A wire with seven sharp bends

A hard-walled strip of width 1 has mitred corners. Its centre line comes from infinity, turns 105° left at A, runs 3, turns 30° right at B, runs 3, turns 90° right at C, runs 1.5, turns 30° left at D, runs 0.5, turns 30° right at E, runs 2, turns 120° left at F, runs 1.5, turns 60° left at G, and goes on for ever. Bound the eigenvalues λₙ of −∇² below the continuum's edge π².

Bounds are rounded outwards (lower ones down, upper ones up). Gaps and binding energies come from the printed numbers.

A 60° sector of radius 2 fits into the outer corner at F, out to the inner corner. The first zero of J₃ is below 6.381, so λ₁ ≤ (6.381/2)² ≤ 10.18, too high to show binding.

Let the two leads start 1/4 beyond the first and last inner corners. Cut each lead off. A hard wall at the cut raises the levels. A Robin wall with the coefficient κ = √(t − ε), where t is that lead's threshold, can only lower any level that lies below the energy ε. With ε at the edge, finite elements (Lehmann–Goerisch from below, Ritz from above) bracket the count:

lead kept, in widths | Robin levels ≥ | hard levels ≤ | count | time
0 | 7.752, 8.174, 9.153, 10.20 | 7.928, 9.158, 9.463, 10.33 | 3 | 0.5 s
1/2 | 7.818, 8.482, 9.154, 10.18 | 7.862, 8.867, 9.158, 10.26 | 3 | 0.6 s
3/2 | 7.838, 8.622, 9.155, 10.06 | 7.843, 8.666, 9.157, 10.23 | 3 | 0.6 s

Putting ε at each level gives the lower bounds below, and trial tails that decay at the rate κ give the upper ones. Binding is the edge minus the upper bound.

n | κ | lower | upper | binding/edge | gap/binding
1 | 1.424 | 7.8389 | 7.8407 | 20.6% | 0.089%
2 | 1.106 | 8.6425 | 8.6447 | 12.4% | 0.18%
3 | 0.8443 | 9.15595 | 9.15640 | 7.23% | 0.063%

So exactly three levels lie below the edge. By the same method, a lone bend has its lowest level in [9.8597, 9.8599] at 30°, [9.7195, 9.7199] at 60°, [9.1690, 9.1702] at 90°, [8.6429, 8.6454] at 105° and [7.9131, 7.9186] at 120°. So by the upper bounds λ₁ binds 1.04 times as strongly as the sharpest bend alone. The table gives the trial probabilities (uncertified).

n | AB | BC | CD | DE | EF | FG | both ends
1 | <0.1% | <0.1% | 0.2% | 0.4% | 46.8% | 48.5% | 4.1%
2 | 49.9% | 0.2% | <0.1% | <0.1% | <0.1% | <0.1% | 49.9%
3 | 0.4% | 49.0% | 45.3% | 3.2% | 1.5% | 0.4% | 0.2%